Raising a lower bound a few operators at a time: one C–N π bond and two lone pairs of the molecule N=C(O)S with the three bonds at C each 24° out of plane

The molecule CH₃NOS (SMILES N=C(O)S), with the three bonds at C each 24° out of plane. Bond lengths in Å: N–C 1.25. We keep 6 electrons in 4 delocalized RHF/cc-pVDZ orbitals, named by their main parts, and freeze the other 34. Filled in the mean field: 1 = p(N) + p(C) + p(O), 2 = p(N) + p(C) − p(O) + p(S), 3 = p(N) − p(S). Empty: 4 = p(N) − p(C).

Let a_p and b_p remove an up and a down electron from orbital p, and E_pq = a_p†a_q + b_p†b_q. Then H = Σ h_pq E_pq + ½ Σ (pq|rs) (E_pq E_rs − δ_qr E_ps) is defined by these rounded integrals, with h_pq = h_qp and (pq|rs) = (qp|rs) = (rs|pq). Any others are set to zero. That can drop small repulsion integrals, apart from their mean field, which we add to h. With that and the rounding, this H is only a model of the active space. Energies are in millihartree.
h11 = −2310, h22 = −2026, h33 = −1746, h44 = −1730, h12 = 114, h13 = −14, h14 = 44, h23 = −68, h24 = 88, h34 = 11
(11|11) = 482, (11|22) = 419, (11|33) = 266, (11|44) = 391, (22|22) = 394, (22|33) = 288, (22|44) = 380, (33|33) = 380, (33|44) = 296, (44|44) = 534
(12|12) = 145, (13|13) = 32, (14|14) = 65, (23|23) = 71, (24|24) = 75, (34|34) = 42
(11|12) = −102, (11|13) = 9, (11|14) = −2, (11|23) = 52, (11|24) = −50, (11|34) = −8, (22|12) = −57, (22|13) = 12, (22|14) = 16, (22|23) = 44, (22|24) = −14, (22|34) = 10, (33|12) = 43, (33|13) = −19, (33|14) = −6, (33|23) = −47, (33|24) = 13, (33|34) = −6, (44|12) = 60, (44|13) = 67, (44|14) = −34, (44|23) = 89, (44|24) = 8, (44|34) = 24
(12|13) = 31, (12|14) = −28, (12|24) = 48, (12|34) = 18, (13|14) = −5, (13|23) = 41, (13|24) = 14, (13|34) = 16, (14|23) = 10, (14|24) = 46, (14|34) = 39, (23|24) = 14, (23|34) = 27, (24|34) = 51

E₀ is the lowest energy of this finite-basis H for 6 electrons with total spin 0. ⟨H⟩ is linear in the moments γ_pq = ⟨E_pq⟩ and Γ(pq|rs) = ⟨E_pq E_rs⟩ − δ_qr γ_ps, the spin-free one- and two-electron reduced density matrices (RDMs). As H is real, we can take the state to be real, with γ_pq = γ_qp and Γ(pq|rs) = Γ(rs|pq) = Γ(qp|sr). Minimizing ⟨H⟩ over all values of the moments that meet a chosen set of necessary conditions is a semidefinite program, and gives a lower bound (the variational 2-RDM method, or bootstrap).

Our operators are the excitations E_pq, the triplet excitations M_pq = √6 b_p†a_q, the singlet pairs S_pq = b_q a_p + b_p a_q, the triplet pairs T_pq = √6 a_q a_p, the hole pairs S† and T†, and c_p = √2 a_p and c†. The square roots only clear fractions. Averaging a state over all directions of its spin leaves γ and Γ unchanged, so we always do so, for trial states too. Then γ and Γ determine the averages of our operators' products. Normal ordering gives
⟨E_pq†E_rs⟩ = δ_pr γ_qs + Γ(qp|rs)
⟨M_pq†M_rs⟩ = 3δ_pr γ_qs − Γ(qp|rs) − 2Γ(qs|rp)
⟨S_pq†S_rs⟩ = Γ(pr|qs) + Γ(ps|qr)
⟨T_pq†T_rs⟩ = Γ(pr|qs) − Γ(ps|qr)
For holes, add 2δ_pq w_rs + 2δ_rs w_pq − δ_ps w_rq − δ_rq w_ps to each Γ(pq|rs), where w = δ − γ.

The N-representability conditions that we impose are:
- Sum rules, two for the number of electrons and one for the total spin: Σ γ_pp = 6, Σ_r Γ(pq|rr) = 5γ_pq and Σ_r Γ(pr|rq) = −γ_pq.
- Box bounds: 0 ≤ γ_pp ≤ 2, 0 ≤ Γ(pp|qq) ≤ 4, and any other γ is within ±1 and Γ within ±2.
- ⟨A†A⟩ ≥ 0 for each single operator A above.
- The square O†O has ⟨O†O⟩ ≥ 0 for every real combination O of the operators in a chosen basis, so that their moment matrix ⟨A†B⟩ is positive semidefinite. It has a block for each type of operator, and the constant 1 counts as type E. Complete blocks give the P (S, T), Q (S†, T†) and G (E, M) conditions. With only two holes, Q alone would already be exact.

This H is small enough to diagonalize, so we do that first. To make a trial state, we take the main kets of the exact lowest state, and optimize and round their amplitudes. This trial state, which we don't normalize, gives an upper bound. In its kets, pq creates the singlet pair a_p†b_q† + a_q†b_p†, and pp creates a_p†b_p†.
ψ = 500|11 22 33⟩ − 51|11 33 44⟩ + 40|11 23 44⟩ − 34|11 22 44⟩ + 31|12 33 44⟩ − 28|22 33 44⟩ + 26|13 22 44⟩ − 7|11 22 34⟩ − 7|11 24 33⟩
Its energy is U ≈ −7544.105, and its correlation energy, counted from its first ket, is 32. The orbitals hold 1.98, 1.96, 1.97 and 0.09 electrons. By the gap we mean U minus the lower bound, and by a gain or loss a rise or fall of the lower bound. We also solve with complete blocks beforehand, and use that bound and E₀ to judge our progress and decide when to stop.

We start with the operators that act on a single orbital:
Complete blocks: c, c†
Block E: 1, E11, E22, E33, E44
Block M: M11, M22, M33, M44
Block S: S11, S22, S33, S44
Block S†: S11†, S22†, S33†, S44†
The bound is then −13322.

At each step we look for single operators or small groups that would rule out the current minimizer, and shortlist them, mainly by cheap estimates that use ψ. We try each candidate by solving again, and keep the one that raises the bound most per operator. Those that we show or work through are picked afterwards: the winner, and a sample that favours large gains and violations. Choices are made before rounding, and ties or very near ties are broken arbitrarily. Gains, losses and computed bounds follow from the rounded gaps, so a very small gain or loss shows as zero. Moments, matrix entries, weights and other diagnostics are each rounded from unrounded values, so they can disagree in the last digits, or show as zero when small. Numbers are computed in floating point unless they are called proved. Proved bounds are rounded outwards, and the windows between them come from the printed numbers, as do percentages. By the minimizer we mean the optimal moments, taken near their analytic centre if they aren't unique.

The dual solution is a certificate: it writes ⟨H⟩ as the bound plus nonnegative terms, such as weighted squares. A term's slack is its value in ψ, so the slacks add up to the gap and show where the bound, or ψ, falls short. In a tight certificate, an operator's square can therefore have a large weight only if the operator nearly annihilates ψ. A certificate's split into squares isn't unique, so squares that we quote in different places can come from different splits.

Step 1. The gap is 5778. We try 42 candidates, and show 12.
(a) The minimizer has Γ(12|44) = −2 (−0.05 in ψ; coefficient 120 in ⟨H⟩, counting every term with this moment), γ22 = 1.99, γ44 = 0.02, Γ(12|21) = −1.99 and Γ(44|44) = 0.02. For O = E12 + E44,
⟨O†O⟩ = [γ22 + Γ(12|21)] + [γ44 + Γ(44|44)] + 2Γ(12|44) = 0.00 + 0.04 − 4.00 = −3.96, against 0.09 in ψ.
Adding E12 would constrain Γ(12|44), Γ(11|12), Γ(12|33) and Γ(12|22), whose box-bound terms have slack 323 + 317 + 258 + 135 = 1033. It gains 1348.
(b) The minimizer has γ11 = 2.00. For O = E21 + E44,
⟨O†O⟩ = [γ11 + Γ(12|21)] + [γ44 + Γ(44|44)] + 2Γ(12|44) = 0.01 + 0.04 − 4.00 = −3.95, against 0.11 in ψ.
Adding E21 would constrain Γ(12|44), Γ(11|12), Γ(12|33) and Γ(12|22), whose box-bound terms have slack 323 + 317 + 258 + 135 = 1033. It gains 1317.
(c) The minimizer has Γ(13|23) = −2 (0.01 in ψ; coefficient 82 in ⟨H⟩). For A = S12† and B = S33†,
⟨A†A⟩ = 2 − γ11 − γ22 + Γ(11|22) + Γ(12|21) = 0
⟨A†B⟩ = 2Γ(13|23) = −4, ⟨B†B⟩ = 4 − 4γ33 + 2Γ(33|33) = 0.01
So O = A + B has ⟨O†O⟩ = −8.0, against 0.06 in ψ.
Adding S12† would constrain Γ(11|12), Γ(14|24), Γ(13|23) and Γ(12|22), whose box-bound terms have slack 317 + 173 + 165 + 135 = 790. It gains 1649.
Gains from other candidates: E13 → 354; E32 → 811; E34 → 192; M12 → 1336; M21 → 1334; M32 → 795; M34 → 234; S12 and S24 → 1519; S13† → 289.
We keep S12†. To see why S12† and S44† go together, note that S12†|12 33 44⟩ = −S44†|11 22 33⟩. These kets have amplitudes 31 and 500 in ψ, so they cancel in S12† + 0.062 S44†. Its square averages to 0 in ψ, against 0.015 for S12† alone. The new certificate has S12† in the square of S12† − 0.16 S11† − 0.13 S22† + 0.04 S44† + …, with weight 606, and its cross terms with S12† supply all of the coefficient 92 of Γ(14|24) in ⟨H⟩.

In tables, O combines the new operators, and perhaps some already in the basis, so that its square has a negative average at the minimizer.

Step 2. The gap is 4129. We try 41 candidates, and show 8.
Terms with most slack, taking at most one from each block: 190(2 − Γ(23|33)) has 384; 137(2 + Γ(23|44)) has 265; 116(2 + Γ(13|44)) has 227.
The off-diagonal moments that lower the minimizer's energy most, relative to ψ, are Γ(23|44) = −2 (−0.06 in ψ; coefficient 178 in ⟨H⟩), Γ(13|44) = −2 (−0.04 in ψ; coefficient 134 in ⟨H⟩) and Γ(12|44) = −2 (−0.05 in ψ; coefficient 120 in ⟨H⟩).
The minimizer has Γ(23|33) = 2 (−0.02 in ψ; coefficient −94 in ⟨H⟩), γ22 = 1.98, γ23 = 0, γ33 = 2.00, Γ(22|33) = 3.95, Γ(23|32) = −1.97 and Γ(33|33) = 2.00. For O = M32 + M33,
⟨O†O⟩ = [3γ22 − 2Γ(22|33) − Γ(23|32)] + [3γ33 − 3Γ(33|33)] + 2[3γ23 − 3Γ(23|33)] = 0.01 + 0.00 − 12.00 = −11.99, against less than 0.1 in ψ.
Adding M32 would constrain Γ(23|33), Γ(23|44), Γ(11|23), Γ(24|43) and 2 more, whose box-bound terms have slack 384 + 265 + 122 + 96 + 31 = 898. It gains 795.
Other candidates:
add | O | ⟨O†O⟩ | in ψ | gain
E21 | E21 + E44 | −3.9 | 0.11 | 67
E32 | E32 + 0.7 E11 − 0.7 E33 | −5.6 | 0.06 | 811
M21 | M21 − M44 | −12 | 0.1 | 31
M34 | M33 + M34 | −12 | 0.1 | 233
S14† | S14† + S33† | −8.0 | 0.02 | 810
S23† | S23† − S33† | −8.0 | <0.01 | 1008
S23†, S24†, S34† | S12† + S23† + S24† + S34† | −48 | <0.1 | 2494
We keep S23†. Note that S23†|11 23 44⟩ = −S44†|11 22 33⟩. These kets have amplitudes 40 and 500 in ψ, so they cancel in S23† + 0.08 S44†. Its square averages to 0 in ψ, against 0.025 for S23† alone. The new certificate has S23† in the square of S23† − 0.15 S33† + 0.06 S44† − 0.05 S22† + …, with weight 441, and its cross terms with S23† supply all of the coefficient 102 of Γ(24|34) in ⟨H⟩.

Step 3. The gap is 3121. We try 38 candidates.
As a check, we then solve for each operator not yet in block E, with these gains: E12 → 67; E13 → 484; E14 → 305; E21 → 66; E23 → 144; E24 → 335; E31 → 481; E32 → 144; E34 → 190; E41 → 216; E42 → 290; E43 → 160.
And for each not yet in block M: M12 → 32; M13 → 484; M14 → 414; M21 → 30; M23 → 120; M24 → 416; M31 → 484; M32 → 121; M34 → 233; M41 → 367; M42 → 397; M43 → 220.
And for each not yet in block S: S12 → 0; S13 → 196; S14 → 446; S23 → 0; S24 → 293; S34 → 190.
And for each not yet in block S†: S13† → 783; S14† → 920; S24† → 684; S34† → 462.
The best of these is also the best of our candidates. We keep S14†, which puts a singlet pair into p(N) + p(C) + p(O) and p(N) − p(C). Since S14† puts an electron into the nearly full p(N) + p(C) + p(O), it nearly annihilates ψ, and its square averages to about 0 there. The new certificate has S14† in the square of S14† − 0.15 S12† − 0.1 S44† + 0.08 S22† + …, with weight 294, and its cross terms with S14† supply all of the coefficient 96 of Γ(12|42) in ⟨H⟩.

Step 4. The gap is 2201. We try 37 candidates, and show 8.
Terms with most slack: 113(2 + Γ(13|44)) has 221; 81(2 + Γ(14|43)) has 164.
(a) The minimizer has Γ(13|33) = 2 (−0.02 in ψ; coefficient −38 in ⟨H⟩), γ11 = 1.97, γ13 = −0.02, γ33 = 1.98, Γ(11|33) = 3.90, Γ(13|31) = −1.95 and Γ(33|33) = 1.97. For O = S13† − S33†,
⟨O†O⟩ = [2 − γ11 − γ33 + Γ(11|33) + Γ(13|31)] + [4 − 4γ33 + 2Γ(33|33)] − 2[2Γ(13|33) − 2γ13] = 0.00 + 0.02 − 8.08 = −8.06, against less than 0.01 in ψ.
Adding S13† would constrain Γ(14|34), Γ(13|33), Γ(11|23), Γ(13|41) and 2 more, whose box-bound terms have slack 148 + 113 + 55 + 44 + 36 = 396. It gains 915.
(b) For O = M13 + M33,
⟨O†O⟩ = [3γ33 − 2Γ(11|33) − Γ(13|31)] + [3γ33 − 3Γ(33|33)] − 6Γ(13|33) = 0.09 + 0.03 − 12.00 = −11.88, against 0.2 in ψ.
Adding M13 would constrain Γ(13|44), Γ(14|43) and Γ(13|33), whose box-bound terms have slack 221 + 164 + 113 = 498. It gains 476.
(c) The minimizer has Γ(22|24) = 2 (−0.02 in ψ; coefficient −28 in ⟨H⟩), Γ(23|43) = −2 (0.00 in ψ; coefficient 54 in ⟨H⟩), Γ(22|22) = 1.94, Γ(22|44) = 0.10, Γ(23|23) = 0.01 and Γ(24|42) = −0.05. For O = S24 − 0.5 S22 + 0.5 S33,
⟨O†O⟩ = [Γ(22|44) + Γ(24|42)] + 0.5Γ(22|22) + 0.5Γ(33|33) − 2Γ(22|24) + 2Γ(23|43) − Γ(23|23) = 0.05 + 0.97 + 0.99 − 4.00 − 4.00 − 0.01 = −6.00, against 2.0 in ψ.
Adding S24 would constrain Γ(12|14), Γ(23|43) and Γ(22|24), whose box-bound terms have slack 112 + 108 + 89 = 309. It gains 357.
Gains from other candidates: E13 → 477; M14 and M24 → 493; M21 and M31 → 712; M34 → 232; S34† → 697.
We keep S13†, which puts a singlet pair into p(N) + p(C) + p(O) and p(N) − p(S). Note that S13†|13 22 44⟩ = −S44†|11 22 33⟩. These kets have amplitudes 26 and 500 in ψ, so they cancel in S13† + 0.052 S44†. Its square averages to 0 in ψ, against 0.010 for S13† alone. The new certificate has S13† in the square of S13† − 0.14 S33† − 0.11 S11† + 0.04 S44† + …, with weight 457, and its cross terms with S13† supply all of the coefficient 78 of Γ(14|34) in ⟨H⟩.

Step 5. The gap is 1286. We try 36 candidates, and show 9.
(a) The minimizer has Γ(22|24) = 2 (−0.02 in ψ; coefficient −28 in ⟨H⟩) and Γ(24|33) = −2 (−0.05 in ψ; coefficient 26 in ⟨H⟩). For A = E24, B = E22 and C = E33,
⟨A†A⟩ = γ44 + Γ(24|42) = 0.06
⟨A†B⟩ = γ24 + Γ(22|24) = 2.17, ⟨B†B⟩ = γ22 + Γ(22|22) = 3.86
⟨A†C⟩ = Γ(24|33) = −2, ⟨B†C⟩ = Γ(22|33) = 3.80, ⟨C†C⟩ = γ33 + Γ(33|33) = 3.86
So O = A − 0.7B + 0.7C has ⟨O†O⟩ = −5.7, against 0.08 in ψ.
Adding E24 would constrain Γ(22|24) and Γ(24|33), whose box-bound terms have slack 89 + 78 = 167. It gains 212.
(b) The minimizer has Γ(14|22) = −2 (0.00 in ψ; coefficient 32 in ⟨H⟩) and Γ(12|24) = −2 (0.00 in ψ; coefficient 96 in ⟨H⟩). For A = S12† and B = S24†,
⟨A†A⟩ = 2 − γ11 − γ22 + Γ(11|22) + Γ(12|21) = 0.01
⟨A†B⟩ = −γ14 + Γ(12|24) + Γ(14|22) = −4.06, ⟨B†B⟩ = 2 − γ22 − γ44 + Γ(22|44) + Γ(24|42) = 0
So O = A + B has ⟨O†O⟩ = −8.1, against 0.01 in ψ.
Adding S24† would constrain Γ(12|24), Γ(12|14), Γ(23|43), Γ(22|24) and 3 more, whose box-bound terms have slack 128 + 112 + 108 + 89 + 129 = 566. It gains 660.
(c) The minimizer has Γ(33|34) = 2 (−0.02 in ψ; coefficient −12 in ⟨H⟩), γ33 = 1.94, γ34 = −0.32, γ44 = 0.15, Γ(33|33) = 1.91, Γ(33|44) = 0.18 and Γ(34|43) = −0.09. For O = M33 + M34,
⟨O†O⟩ = [3γ33 − 3Γ(33|33)] + [3γ44 − 2Γ(33|44) − Γ(34|43)] + 2[3γ34 − 3Γ(33|34)] = 0.09 + 0.18 − 13.92 = −13.65, against 0.1 in ψ.
Adding M34 would constrain Γ(33|34) and Γ(11|34), whose box-bound terms have slack 121 + 4 = 125. It gains 136.
Gains from other candidates: E41 → 76; E43 → 101; M32, M34 and M43 → 405; M41 → 165; S24 → 349; S34† → 495.
We keep S24†. Since S24† puts an electron into the nearly full orbital 2, it nearly annihilates ψ, and its square averages to only 0.0008 there. The new certificate has S24† in the square of S24† + 0.14 S12† − 0.12 S22† − 0.06 S11† + …, with weight 223, and its cross terms with S24† supply all of the coefficient −56 of Γ(12|14) in ⟨H⟩.

Step 6. The gap is 626. We try 35 candidates, and show 8.
Terms with most slack: 60(2 + Γ(34|44)) has 120; 28(2 + Γ(13|24)) has 56; 28(2 + Γ(23|24)) has 56.
Off the diagonal, the energy is lowered most by Γ(23|44) = −2 (−0.06 in ψ; coefficient 178 in ⟨H⟩), Γ(13|44) = −2 (−0.04 in ψ; coefficient 134 in ⟨H⟩), Γ(12|44) = −2 (−0.05 in ψ; coefficient 120 in ⟨H⟩) and Γ(11|24) = 2 (−0.04 in ψ; coefficient −100 in ⟨H⟩).
The minimizer has Γ(23|44) = −2 (−0.06 in ψ; coefficient 178 in ⟨H⟩), γ22 = 1.94, γ44 = 0.13, Γ(23|32) = −1.89 and Γ(44|44) = 0.11. For O = E32 + E44,
⟨O†O⟩ = [γ22 + Γ(23|32)] + [γ44 + Γ(44|44)] + 2Γ(23|44) = 0.05 + 0.24 − 4.00 = −3.71, against 0.08 in ψ.
Adding E32 would constrain Γ(23|44) and Γ(11|23), whose box-bound terms have slack 36 + 32 = 68. It gains 65.
Other candidates:
add | O | ⟨O†O⟩ | in ψ | gain
E12 | E12 + E44 | −3.7 | 0.09 | 45
E12, E34, E43 | E12 + E44 + 0.8 E34 + 0.6 E43 | −14 | 0.7 | 216
E21 | E21 + E44 | −3.7 | 0.11 | 46
M24 | M24 + M44 | −2.7 | 0.09 | 43
M34 | M33 + M34 | −12 | 0.1 | 123
S24 | S24 − 0.9 S44 | −1.5 | 0.17 | 14
S34† | S33† − S34† | −8.1 | 0.03 | 310
We keep S34†, which puts a singlet pair into p(N) − p(S) and p(N) − p(C).

Step 7. The gap is 316. We try 29 candidates, and show 13.
Slack in each block or other part of the certificate, leaving out any that rounds to zero: box bounds 315, S† 1.
(a) The minimizer has Γ(24|33) = −2 (−0.05 in ψ; coefficient 26 in ⟨H⟩), γ33 = 1.98, γ44 = 0.06, Γ(24|42) = −0.03 and Γ(33|33) = 1.97. For O = E24 + 0.4 E33,
⟨O†O⟩ = [γ44 + Γ(24|42)] + 0.16[γ33 + Γ(33|33)] + 0.8Γ(24|33) = 0.03 + 0.63 − 1.60 = −0.94, against 0.63 in ψ.
Adding E24 would constrain Γ(24|33) and Γ(11|24), whose box-bound terms have slack 21 + 10 = 31. It gains 32.
(b) The minimizer has Γ(14|43) = 1.98 (0.02 in ψ; coefficient 78 in ⟨H⟩) and Γ(13|44) = −2 (−0.04 in ψ; coefficient 134 in ⟨H⟩). For A = T14, B = T24 and C = T34,
⟨A†A⟩ = Γ(11|44) − Γ(14|41) = 0.15
⟨A†B⟩ = Γ(12|44) − Γ(14|42) = −3.98, ⟨B†B⟩ = Γ(22|44) − Γ(24|42) = 0.10
⟨A†C⟩ = Γ(13|44) − Γ(14|43) = −3.98, ⟨B†C⟩ = Γ(23|44) − Γ(24|43) = −3.98, ⟨C†C⟩ = Γ(33|44) − Γ(34|43) = 0.13
So O = A + B + C has ⟨O†O⟩ = −24, against less than 0.1 in ψ.
Adding T14, T24 and T34 would constrain Γ(23|44), Γ(13|44) and Γ(12|44), whose box-bound terms have slack 66 + 63 + 47 = 176. They gain 176.
(c) The minimizer has Γ(12|33) = 1.92 (−0.05 in ψ; coefficient 86 in ⟨H⟩) and Γ(14|43) = 1.98 (0.02 in ψ; coefficient 78 in ⟨H⟩). For A = M31, B = M32 and C = M44,
⟨A†A⟩ = 3γ11 − 2Γ(11|33) − Γ(13|31) = 0.05
⟨A†B⟩ = 3γ12 − 2Γ(12|33) − Γ(13|32) = −1.98, ⟨B†B⟩ = 3γ22 − 2Γ(22|33) − Γ(23|32) = 0.03
⟨A†C⟩ = −Γ(13|44) − 2Γ(14|43) = −1.97, ⟨B†C⟩ = −Γ(23|44) − 2Γ(24|43) = −1.95, ⟨C†C⟩ = 3γ44 − 3Γ(44|44) = 0.00
So O = A + B + C has ⟨O†O⟩ = −12, against 0.1 in ψ.
Adding M31 and M32 would constrain Γ(23|44) and Γ(13|44), whose box-bound terms have slack 66 + 63 = 129. They gain 176, and separately they gain 63 and 67.
Gains from other candidates: E14 → 40; E23 → 67; E31 and E32 → 176; E32 → 67; E34 → 4; M13 → 63; M21 → 47; M31 → 63; M43 → 4; T12†, T13† and T34† → 123.
We keep M31 and M32. The operator M31 − 1.2 M11 puts an electron into the combination of orbitals φ3 − 1.2φ1 (where φ_p is orbital p), which already holds 2.00 electrons. So its square averages to only 0.0015 in ψ, against 0.064 for M31 alone. The new certificate has M31 in the square of M11 − 0.62 M31 + 0.55 M22 − 0.41 M32 + …, with weight 47, and its cross terms with M31 supply 72 of the coefficient 228 of γ12 in ⟨H⟩.

Step 8. The gap is 139.8. We try 24 candidates, and show 12.
Terms with most slack: 16(2 + Γ(12|34)) has 32; 11(2 + Γ(24|33)) has 22.
(a) The minimizer has Γ(14|33) = −2 (0.00 in ψ; coefficient −12 in ⟨H⟩) and Γ(24|33) = −2 (−0.05 in ψ; coefficient 26 in ⟨H⟩). For A = M34, B = M31 and C = M32,
⟨A†A⟩ = 3γ44 − 2Γ(33|44) − Γ(34|43) = 0.08
⟨A†B⟩ = 3γ14 − Γ(13|34) − 2Γ(14|33) = 2.00, ⟨B†B⟩ = 3γ11 − 2Γ(11|33) − Γ(13|31) = 0.06
⟨A†C⟩ = 3γ24 − Γ(23|34) − 2Γ(24|33) = 2.00, ⟨B†C⟩ = 3γ12 − 2Γ(12|33) − Γ(13|32) = −0.02, ⟨C†C⟩ = 3γ22 − 2Γ(22|33) − Γ(23|32) = 0.04
So O = A − 0.7B − 0.7C has ⟨O†O⟩ = −5.5, against 0.09 in ψ.
Adding M34 would constrain Γ(24|33), Γ(14|33) and Γ(11|34), whose box-bound terms have slack 22 + 20 + 4 = 46. It gains 75.1.
(b) The minimizer has Γ(14|32) = 2.00 (0.00 in ψ; coefficient 20 in ⟨H⟩) and Γ(12|34) = −2 (0.00 in ψ; coefficient 36 in ⟨H⟩). For A = T24, B = T12 and C = T13,
⟨A†A⟩ = Γ(22|44) − Γ(24|42) = 0.13
⟨A†B⟩ = Γ(12|24) − Γ(14|22) = −4.00, ⟨B†B⟩ = Γ(11|22) − Γ(12|21) = 5.83
⟨A†C⟩ = Γ(12|34) − Γ(14|32) = −4.00, ⟨B†C⟩ = Γ(11|23) − Γ(12|31) = −0.10, ⟨C†C⟩ = Γ(11|33) − Γ(13|31) = 5.87
So O = A + 0.4B + 0.4C has ⟨O†O⟩ = −4.4, against 2.0 in ψ.
Adding T12, T13 and T24 would constrain Γ(12|34) and Γ(14|22), whose box-bound terms have slack 32 + 20 = 52. They gain 58.7.
Gains from other candidates: E14 → 39.7; E42 → 29.4; E43 → 3.6; M14 → 54.7; M24 → 47.7; M41 → 54.1; M42 → 38.9; T13 and T24 → 24.4; T12†, T13† and T24† → 72.0; T13†, T24† and T34† → 72.0.
We keep M34, which moves an electron from p(N) − p(C) to p(N) − p(S) and flips its spin. The new certificate has M34 in the square of M31 + 0.8 M32 − 0.63 M11 − 0.59 M34 + …, with weight 17, and its cross terms with M34 supply 20 of the coefficient 32 of Γ(13|34) in ⟨H⟩.

Step 9. The gap is 64.7. We try 22 candidates, and show 8.
Slack by part: box bounds 64, M 1.
Terms with most slack: 16(2 + Γ(12|34)) has 32; 8.0(2 − Γ(14|23)) has 16.
(a) The minimizer has Γ(14|32) = 2.00 (0.00 in ψ; coefficient 20 in ⟨H⟩), γ11 = 1.98, γ44 = 0.09, Γ(11|22) = 3.89, Γ(12|21) = −1.93, Γ(12|34) = −2, Γ(33|44) = 0.12 and Γ(34|43) = −0.06. For O = M21 + M34,
⟨O†O⟩ = [3γ11 − 2Γ(11|22) − Γ(12|21)] + [3γ44 − 2Γ(33|44) − Γ(34|43)] − 2[Γ(12|34) + 2Γ(14|32)] = 0.09 + 0.09 − 4.00 = −3.82, against 0.18 in ψ.
Adding M21 would constrain Γ(12|34), whose box-bound term has slack 32. It gains 31.8.
(b) For O = E21 + E34,
⟨O†O⟩ = [γ11 + Γ(12|21)] + [γ44 + Γ(34|43)] + 2Γ(12|34) = 0.05 + 0.03 − 4.00 = −3.92, against 0.07 in ψ.
Adding E21 and E34 would constrain Γ(12|34), whose box-bound term has slack 32. They gain 32.2, and separately they gain 0.0 and 0.2.
(c) The minimizer has Γ(14|23) = 2 (0.00 in ψ; coefficient 20 in ⟨H⟩) and Γ(13|24) = −2.00 (0.00 in ψ; coefficient 28 in ⟨H⟩). For A = T12† and B = T34†,
⟨A†A⟩ = 6 − 3γ11 − 3γ22 + Γ(11|22) − Γ(12|21) = 0
⟨A†B⟩ = Γ(13|24) − Γ(14|23) = −4.00, ⟨B†B⟩ = 6 − 3γ33 − 3γ44 + Γ(33|44) − Γ(34|43) = 0
So O = A + B has ⟨O†O⟩ = −8.0, against 0 in ψ.
Adding T12† and T34† would constrain Γ(14|23), whose box-bound term has slack 16. They gain 16.0.
Gains from other candidates: M12 → 15.8; M12, M21 and M43 → 48.3; M41 → 24.8; T13† and T24† → 31.9; T14† and T23† → 16.0.
We keep M21. The operator M21 − 1.2 M31 puts an electron into the combination of orbitals φ2 − 1.2φ3, which already holds 2.00 electrons. So its square averages to only 0.0003 in ψ, against 0.10 for M21 alone. The new certificate has M21 in the square of M21 − 0.5 M11 + 0.4 M32 − 0.35 M31 + …, with weight 28, and its cross terms with M21 supply 39 of the coefficient 104 of Γ(11|23) in ⟨H⟩.

Step 10. The gap is 32.9. We try 22 candidates.
Slack by part: box bounds 32.0, M 0.8, S† 0.1.
Terms with most slack: 8.0(2 − Γ(14|23)) has 16; 8.0(2 − Γ(13|42)) has 16.
As a check, we then solve for each operator not yet in block E, with these gains: E12 → 0.0; E13 → 0.0; E14 → 0.2; E21 → 0.0; E23 → 0.0; E24 → 0.3; E31 → 0.0; E32 → 0.0; E34 → 0.1; E41 → 0.0; E42 → 0.0; E43 → 0.0.
And for each not yet in block M: M12 → 16.4; M13 → 0.1; M14 → 16.9; M23 → 0.2; M24 → 16.8; M41 → 0.2; M42 → 13.7; M43 → 13.9.
The best of these is also the best of our candidates. We keep M14, which moves an electron from p(N) − p(C) to p(N) + p(C) + p(O) and flips its spin. The operator M14 − 0.8 M34 puts an electron into the combination of orbitals φ1 − 0.8φ3, which already holds 2.00 electrons. So its square averages to only 0.0012 in ψ, against 0.056 for M14 alone. The new certificate has M14 in the square of M14 − 0.84 M34 − 0.6 M21 − 0.18 M32 + …, with weight 22, and its cross terms with M14 supply 16 of the coefficient 28 of Γ(13|24) in ⟨H⟩.

Step 11. The gap is 16.03. We try 22 candidates, and show 7.
Terms with most slack: 8.0(2 + Γ(12|43)) has 16.0.
(a) The minimizer has Γ(13|42) = 2.00 (0.00 in ψ; coefficient 28 in ⟨H⟩), γ11 = 1.98, γ33 = 1.97, Γ(11|22) = 3.89, Γ(12|21) = −1.93, Γ(12|43) = −2, Γ(33|44) = 0.12 and Γ(34|43) = −0.06. For O = M21 + 0.3 M43,
⟨O†O⟩ = [3γ11 − 2Γ(11|22) − Γ(12|21)] + 0.09[3γ33 − 2Γ(33|44) − Γ(34|43)] − 0.6[Γ(12|43) + 2Γ(13|42)] = 0.09 + 0.52 − 1.20 = −0.59, against 0.61 in ψ.
Adding M43 would constrain Γ(12|43), whose box-bound term has slack 16.0. It gains 14.68.
(b) The minimizer has γ22 = 1.96 and γ44 = 0.09. For O = M12 + M34,
⟨O†O⟩ = [3γ22 − 2Γ(11|22) − Γ(12|21)] + [3γ44 − 2Γ(33|44) − Γ(34|43)] − 2[Γ(12|43) + 2Γ(13|42)] = 0.03 + 0.09 − 4.00 = −3.88, against 0.11 in ψ.
Adding M12 would constrain Γ(12|43), whose box-bound term has slack 16.0. It gains 15.98.
(c) For O = E12 + E34,
⟨O†O⟩ = [γ22 + Γ(12|21)] + [γ44 + Γ(34|43)] + 2Γ(12|43) = 0.03 + 0.03 − 4.00 = −3.94, against 0.05 in ψ.
Adding E12 and E34 would constrain Γ(12|43), whose box-bound term has slack 16.0. They gain 15.97, though neither helps alone.
Gains from other candidates: E13 and E24 → 15.99; M42 → 14.51; T14 and T23 → 11.52; T14† and T23† → 16.00.
We keep M12. The operator M12 − 0.7 M22 puts an electron into the combination of orbitals φ1 − 0.7φ2, which already holds 2.00 electrons. So its square averages to only 0.0016 in ψ, against 0.034 for M12 alone. The new certificate has M12 in the square of M22 + 0.73 M33 − 0.64 M12 + 0.53 M21 + …, with weight 44, and its cross terms with M12 supply all of the coefficient 82 of Γ(13|32) in ⟨H⟩.

With 12 operators added, the bound is −7544.150 and the gap is 0.045. We stop here, because little is left to gain in this way.

Gains from completing one block: E → 0.040; M → 0.040; S → 0.000; T → 0.000; T† → 0.040.
Completing every block, which gives all of P, Q and G, would leave a gap of 0.005. Adding the T1 and T2 conditions as well, ⟨O†O + OO†⟩ ≥ 0 for every cubic O, would leave 0.005.

To see which of the first 10 choices still matter, we take each out of the final basis in turn:
operators | gain when added | loss if removed now
S12† | 1649 | 358
S23† | 1008 | 241.1
S14† | 920 | 306
S13† | 915 | 204.2
S24† | 660 | 249.5
S34† | 310 | 69.4
M31, M32 | 176 | 82.4
M34 | 75.1 | 52.5
M21 | 31.8 | 32.2
M14 | 16.9 | 16.42

Call an orbital full if it holds over 1.5 electrons in ψ, empty if under 0.5, and otherwise half-full. This is what the bound loses when a whole class of operators is taken out of the basis, leaving aside the constant and any linear operators:
block | takes electrons from | puts them into | operators | loss
E | full | full | 3 | 0.000
E | empty | empty | 1 | 0.000
M | full | full | 7 | 252.7
M | empty | full | 2 | 139.7
M | empty | empty | 1 | 0.000
S | full, full | – | 3 | 0.000
S | empty, empty | – | 1 | 0.000
S† | – | full, full | 6 | 1515
S† | – | empty, full | 3 | 752
S† | – | empty, empty | 1 | 531

The sum-of-squares certificate for the conditions that we chose, rounded to rational numbers and verified in exact arithmetic, proves E₀ ≥ −7544.150. These are some of its main squares:
weight | operator | slack
512 | S12† − 0.12 S13† + 0.1 S24† − 0.09 S11† + … | 0.001
301 | S23† + 0.38 S13† − 0.11 S22† + 0.09 S44† + … | <0.0001
271 | S11† − 0.13 S24† + 0.11 S14† − 0.09 S13† + … | <0.0001
169 | S22† + 0.33 S13† + 0.13 S44† − 0.11 S24† + … | 0.0004
56 | M32 + 0.81 M33 + 0.46 M21 − 0.41 M11 + … | 0.004
45 | M22 − 0.62 M12 + 0.55 M33 + 0.37 M21 + … | 0.020

With the trial state, we have proved −7544.150 ≤ E₀ ≤ −7544.104, a window of 0.046, or 0.14% of ψ's correlation energy. Our earlier diagonalization gave E₀ ≈ −7544.110, so the lower bound is off by 0.040 and the upper by 0.006.